3-state Potts model on the spinel cation lattice, with J₁, J₂, J₄ and J₅

The infinite spinel cation lattice has sites (1,1,−3), (3,−1,−1) of type A and (0,0,0), (2,2,0), (2,0,2), (0,2,2) of type B, repeated with periods (4,4,0), (4,0,4) and (0,4,4), with metric R² = x² + y² + z². Each site has one of 3 colours s, and H = Σ J δ(sᵢ, sⱼ), counting each pair once, with couplings labelled by symmetry class.

class | R² | example | pairs per site
1 | 8 | (0,0,0) to (2,2,0), B–B | 2
2 | 11 | (−3,1,1) to (0,0,0), A–B | 4
4 | 24 | (0,0,0) to (4,−2,2), B–B | 4
5 | 27 | (5,1,1) to (0,0,0), A–B | 4

Bound the ground-state energy per site, E₀, for (J₁, J₂, J₄, J₅) = (5, −4, 3, −1), (−6, 4, 3, 2), (3, 1, 2, 1) and (4, 1, −2, −2).

With spatial averages P = ⟨δ(sᵢ, sⱼ)⟩, the energy per site is E = 2J₁P₁ + 4J₂P₂ + 4J₄P₄ + 4J₅P₅. An inequality that holds in every state of a small cluster can be averaged over all the cluster's symmetry images. That makes it a linear constraint on these moments in any configuration, periodic or not. Below, a, b, c, … are the values on a cluster's sites, in order, and brackets give the classes of their pairs. Each step adds a constraint that the last optimum violates, and minimizes E again. The steps were picked from a wider search, with the final certificate known.

For (5, −4, 3, −1), E = 10P₁ − 16P₂ + 12P₄ − 4P₅. Term by term, E ≥ −20 at the moments (P₁, P₂, P₄, P₅) = (0, 1, 0, 1).
On the triangle a (0,0,0), b (−3,1,1), c (−2,4,2) [ab, bc in class 2; ac in 4], weights 1, −1, 1 give ⟨Σ N²⟩ = 3 − 4P₂ + 2P₄ ≥ 1, or L₁ = 1 − 2P₂ + P₄ ≥ 0. Here N is the total weight of the sites of one colour, and 3 integers with a given sum have the least Σ N² when as equal as possible. It was −1 at the last optimum; now linear programming gives E ≥ −12 at (0, 1/2, 0, 1).
On the triangle a (0,0,0), b (5,1,1), c (0,2,2) [ac in 1; ab, bc in 5], weights 1, −1, 1 give ⟨Σ N²⟩ = 3 + 2P₁ − 4P₅ ≥ 1, or L₂ = 1 + P₁ − 2P₅ ≥ 0. It was −1; now E ≥ −10 at (0, 1/2, 0, 1/2).
On the tetrahedron a (0,0,0), b (2,2,0), c (−3,1,1), d (−2,4,2) [ab in 1; ac, cd in 2; ad, bd in 4; bc in 5], weights 1, 1, −1, 1 give ⟨Σ N²⟩ = 4 + 2P₁ − 4P₂ + 4P₄ − 2P₅ ≥ 1+1, or L₃ = 1 + P₁ − 2P₂ + 2P₄ − P₅ ≥ 0. It was −1/2; now E ≥ −8 at (0, 3/4, 1/2, 1/2).
On the regular tetrahedron a (0,0,0), b (2,2,0), c (2,0,2), d (0,2,2) [all pairs in class 1], unit weights give ⟨Σ N²⟩ = 4 + 12P₁ ≥ 4+1+1, or L₄ = −1 + 6P₁ ≥ 0. It was −1; now E ≥ −7 at (1/6, 17/24, 5/12, 7/12).
On the tetrahedron a (3,−1,−1), b (0,0,0), c (2,2,0), d (2,0,2) [bc, bd, cd in 1; ab, ac, ad in 2], weights −1, 1, 1, 1 give ⟨Σ N²⟩ = 4 + 6P₁ − 6P₂ ≥ 1+1, or L₅ = 1 + 3P₁ − 3P₂ ≥ 0. It was −5/8, but (1/6, 1/2, 0, 1/6) still reaches −7.
On the tetrahedron a (−4,2,−2), b (0,0,0), c (−3,1,1), d (−2,4,2) [ac, bc, cd in 2; ab, ad, bd in 4], weights 1, 1, −1, 1 give ⟨Σ N²⟩ = 4 − 6P₂ + 6P₄ ≥ 1+1, or L₆ = 1 − 3P₂ + 3P₄ ≥ 0. It was −1/2; now E ≥ −19/3 at (1/6, 1/2, 1/6, 1/2).
The certificate is E + 19/3 = 4L₃ + (1/3)L₄ + (4/3)L₅ + (4/3)L₆, in which no term is negative. From above, a search of periodic cells suggests colour 1 at (0,0,0); colour 2 at (2,2,0); otherwise colour 3, with periods (4,4,0), (4,0,4), (0,4,4) (6-site cell). Per cell 2 of 12, 12 of 24, 4 of 24 and 12 of 24 pairs are alike, which matches the optimum, so E₀ = −19/3.
Relative to the ordering energy (a uniformly random configuration’s energy minus this one’s), 2/3 + 19/3 = 7, the gap went 195%, 81%, 52%, 24%, 9.5%, 9.5%, 0, and dropping one constraint reopens it to 4.8% (L₃), 4.8% (L₄), 9.5% (L₅) or 9.5% (L₆). For general couplings the multipliers are −4J₅ on L₃, (J₁ + 2J₂ + 2J₄ + 2J₅)/3 on L₄, (−4J₂ − 4J₄)/3 on L₅ and (4J₄ + 8J₅)/3 on L₆. Varying J₅ alone, the proof holds for −3/2 ≤ J₅ ≤ 0. Above 0 the structure is beaten by colour 1 at (0,2,−6), (0,2,2); colour 2 at (0,0,0), (2,2,0), (0,8,0), (1,5,1), (3,3,3); otherwise colour 3, with periods (4,0,4), (0,4,4), (4,4,−8) (12-site cell), with moments (1/6, 1/2, 1/6, 1/4).

For (−6, 4, 3, 2), E = −12P₁ + 16P₂ + 12P₄ + 8P₅. With L₁ to L₆, E ≥ −12 at (1, 0, 0, 0).
On (−2,−2,0), (0,0,0), (2,0,2) [ab, bc in 1; ac in 4], weights 1, −1, 1 give ⟨Σ N²⟩ = 3 − 4P₁ + 2P₄ ≥ 1, or L₇ = 1 − 2P₁ + P₄ ≥ 0. It was −1; now E ≥ −6 at (1/2, 0, 0, 0).
On the sites of L₆, unit weights give ⟨Σ N²⟩ = 4 + 6P₂ + 6P₄ ≥ 4+1+1, or L₈ = −1 + 3P₂ + 3P₄ ≥ 0. It was −1; now E ≥ −4 at (2/3, 0, 1/3, 0).
The certificate is E + 4 = 6L₇ + 2L₈ + 10P₂ + 8P₅. Take colour 1 where y ≡ 0, 6 mod 8; colour 2 for 2, 4; otherwise colour 3 (12-site cell). Per cell 16 of 24, 0 of 48, 16 of 48 and 0 of 48 pairs are alike, which matches the optimum, so E₀ = −4.
Relative to the ordering energy, 8 + 4 = 12, the gap went 67%, 17%, 0, and dropping one constraint reopens it to 33% (L₇) or 17% (L₈). The simpler choice of colour 1 where z ≡ 0 mod 4; colour 2 for 2; otherwise colour 3 (6-site cell) has moments (1/3, 0, 1/3, 0), so the certificate's nonzero term is L₇ = 2/3, and it lies 6·(2/3) = 4 above the lower bound.

For (3, 1, 2, 1), E = 6P₁ + 4P₂ + 8P₄ + 4P₅. With L₁ to L₈, E ≥ 7/3 at (1/6, 1/3, 0, 0).
On the sites of L₃, unit weights give ⟨Σ N²⟩ = 4 + 2P₁ + 4P₂ + 4P₄ + 2P₅ ≥ 4+1+1, or L₉ = −1 + P₁ + 2P₂ + 2P₄ + P₅ ≥ 0. It was −1/6; now E ≥ 17/6 at (1/6, 3/8, 1/24, 0).
On the tetrahedron a (−2,−2,0), b (0,0,0), c (2,0,2), d (0,2,2) [ab, bc, bd, cd in 1; ac, ad in 4], unit weights give ⟨Σ N²⟩ = 4 + 8P₁ + 4P₄ ≥ 4+1+1, or L₁₀ = −1 + 4P₁ + 2P₄ ≥ 0. It was −1/4; now E ≥ 64/21 at (5/21, 5/14, 1/42, 0).
On a (0,−2,−2), b (6,0,−2), c (4,2,−2), d (6,−2,0), e (0,0,0), f (2,2,0), g (4,−2,2) [ae, bc, bd, cf, dg, ef in 1; af, bf, bg, cd, ce, eg, fg in 4; ac, ag, cg, df in a further class 6′, with R² = 32; ab, ad, be, de in a further class 7, with R² = 40], weights −1, 2, 1, 1, 1, 1, 2 give ⟨Σ N²⟩ = 13 + 14P₁ + 22P₄ ≥ 9+4+4, or L₁₁ = −2 + 7P₁ + 11P₄ ≥ 0. It was −1/14; now E ≥ 46/15 at (7/30, 7/20, 1/30, 0).
On (6,0,−2), (0,0,0), (4,4,0) [ac in 4; bc in a further class 6″, with R² = 32; ab in 7], weights 1, −1, 1 give ⟨Σ N²⟩ = 3 + 2P₄ − 2P₆″ − 2P₇ ≥ 1, or 1 + P₄ − P₆″ − P₇ ≥ 0. On the tetrahedron a (4,2,−2), b (6,−2,0), c (0,0,0), d (2,0,2) [cd in 1; ab, ac, ad, bd in 4; bc in 7], unit weights give ⟨Σ N²⟩ = 4 + 2P₁ + 8P₄ + 2P₇ ≥ 4+1+1, or −1 + P₁ + 4P₄ + P₇ ≥ 0. On a (−2,0,−2), b (−2,−2,0), c (0,0,0), d (2,2,0), e (−3,1,1), f (2,0,2), g (0,2,2) [ab, ac, bc, cd, cf, cg, df, dg, fg in 1; ae, be, ce, eg in 2; ad, ag, bf, bg in 4; de, ef in 5; af, bd in 6″], unit weights give ⟨Σ N²⟩ = 7 + 18P₁ + 8P₂ + 8P₄ + 4P₅ + 4P₆″ ≥ 9+4+4, or −5 + 9P₁ + 4P₂ + 4P₄ + 2P₅ + 2P₆″ ≥ 0. Adding these three with weights 2, 2 and 1 cancels P₆″ and P₇ and leaves L₁₂ = −5 + 11P₁ + 4P₂ + 14P₄ + 2P₅ ≥ 0. It was −17/30; now E ≥ 36/11 at (2/11, 3/11, 3/22, 0).
On (6,0,−2), (0,0,0), (4,4,0) [ac in 4; bc in 6″; ab in 7], weights 1, −1, 1 give ⟨Σ N²⟩ = 3 + 2P₄ − 2P₆″ − 2P₇ ≥ 1, or 1 + P₄ − P₆″ − P₇ ≥ 0. On a (4,2,−2), b (6,−2,0), c (0,0,0), d (5,1,1), e (2,0,2) [ce in 1; ad, bd, de in 2; ab, ac, ae, be in 4; cd in 5; bc in 7], unit weights give ⟨Σ N²⟩ = 5 + 2P₁ + 6P₂ + 8P₄ + 2P₅ + 2P₇ ≥ 4+4+1, or −2 + P₁ + 3P₂ + 4P₄ + P₅ + P₇ ≥ 0. On a (−2,0,−2), b (−2,−2,0), c (0,0,0), d (2,2,0), e (−3,1,1), f (2,0,2), g (0,2,2) [ab, ac, bc, cd, cf, cg, df, dg, fg in 1; ae, be, ce, eg in 2; ad, ag, bf, bg in 4; de, ef in 5; af, bd in 6″], unit weights give ⟨Σ N²⟩ = 7 + 18P₁ + 8P₂ + 8P₄ + 4P₅ + 4P₆″ ≥ 9+4+4, or −5 + 9P₁ + 4P₂ + 4P₄ + 2P₅ + 2P₆″ ≥ 0. Adding these three with weights 2, 2 and 1 cancels P₆″ and P₇ and leaves L₁₃ = −7 + 11P₁ + 10P₂ + 14P₄ + 4P₅ ≥ 0. It was −4/11; now E ≥ 10/3 at (1/3, 1/3, 0, 0).
The certificate is E − 10/3 = (4/33)L₆ + (2/11)L₁₂ + (4/11)L₁₃ + (24/11)P₅. Take colour 1 where z ≡ 0 mod 3; colour 2 for 2; otherwise colour 3 (18-site cell). Per cell 12 of 36, 24 of 72, 0 of 72 and 0 of 72 pairs are alike, which matches the optimum, so E₀ = 10/3.
Relative to the ordering energy, 22/3 − 10/3 = 4, the gap went 25%, 13%, 7.1%, 6.7%, 1.5%, 0, and dropping one constraint reopens it to 1.4% (L₁₂) or 1.5% (L₁₃). Dropping just L₆ costs nothing. As P₄ = (1/3)L₆ − (1/6)L₁₂ + (1/6)L₁₃ − (1/3)P₅, and P₄ ≥ 0 always, any configuration within ε of E₀ has 0 ≤ P₄ ≤ (11/4)ε.

For (4, 1, −2, −2), E = 8P₁ + 4P₂ − 8P₄ − 8P₅. With L₁ to L₁₃, E ≥ −34/3 at (1/6, 0, 1, 7/12).
On (0,0,0), (2,2,0), (4,−2,2) [ab in 1; ac, bc in 4], weights 1, 1, −1 give ⟨Σ N²⟩ = 3 + 2P₁ − 4P₄ ≥ 1, or L₁₄ = 1 + P₁ − 2P₄ ≥ 0. It was −5/6; now E ≥ −8 at (1/6, 0, 7/12, 7/12).
On (0,0,0), (5,1,1), (4,−2,2) [bc in 2; ac in 4; ab in 5], weights −1, 1, 1 give ⟨Σ N²⟩ = 3 + 2P₂ − 2P₄ − 2P₅ ≥ 1, or L₁₅ = 1 + P₂ − P₄ − P₅ ≥ 0. It was −1/6; now E ≥ −22/3 at (1/6, 1/6, 7/12, 7/12).
On a cluster of 12 sites, optimized weights (not listed), checked on all 3¹² states, give L₁₆ = 65 + 41P₁ + 52P₂ − 98P₄ − 46P₅ ≥ 0. It was −7/2; now E ≥ −551/78 at (1/6, 73/312, 7/12, 7/12).
The certificate is E + 551/78 = (29/13)L₂ + (31/78)L₄ + (3/13)L₁₄ + (1/13)L₁₆. Take colour 1 at (2,−2,−20), (0,4,−20), (4,2,−18), (2,0,−14), (3,3,−13), (0,−2,−10), (2,4,−2), (3,−1,−1), (−2,−2,0), (0,0,0), (−14,2,0), (10,2,0), (−19,1,1), (5,1,1), (17,5,1), (−22,0,2), (0,2,2), (−2,4,2), (−17,−1,3), (−5,3,3), (0,0,8), (1,5,9), (0,−2,14), (0,4,20); colour 2 at (1,1,−19), (2,4,−18), (3,−1,−17), (0,2,−14), (2,4,−10), (3,3,−5), (0,−2,−2), (−10,−2,0), (14,−2,0), (8,0,0), (16,0,0), (2,2,0), (9,5,1), (−20,−2,2), (−14,0,2), (−6,0,2), (−1,−1,3), (−13,3,3), (−18,2,4), (0,4,4), (1,1,5), (0,2,10), (0,4,12), (1,5,17); otherwise colour 3, with periods (4,0,4), (0,8,0), (24,0,−24) (72-site cell). Per cell 24 of 144, 48 of 288, 156 of 288 and 144 of 288 pairs are alike, and the moments are (1/6, 1/6, 13/24, 1/2), so −551/78 ≤ E₀ ≤ −19/3. The gap, (29/13)·(1/6) + (3/13)·(1/12) + (1/13)·(53/12) = 19/26, comes from L₂ = 1/6, L₁₄ = 1/12 and L₁₆ = 53/12. The search did not close it.
Relative to the ordering energy, −4/3 + 19/3 = 5, the gap went 100%, 33%, 20%, 15%, and dropping one constraint widens it to 47% (L₂), 23% (L₄), 16% (L₁₄) or 20% (L₁₆). The simpler choice of colour 1 at (3,−1,−1), (−2,−2,0), (5,1,1), (0,2,2), (0,0,8); colour 2 at (0,2,−6), (−6,2,0), (1,5,1), (2,0,2), (3,3,3); otherwise colour 3, with periods (4,0,4), (0,8,0), (−4,4,8) (18-site cell) has moments (1/6, 1/6, 19/36, 1/2), so the certificate's nonzero terms are L₂ = 1/6, L₁₄ = 1/9 and L₁₆ = 52/9, and it lies (29/13)·(1/6) + (3/13)·(1/9) + (1/13)·(52/9) = 197/234 above the lower bound.

The searches whose results were kept took 2 s.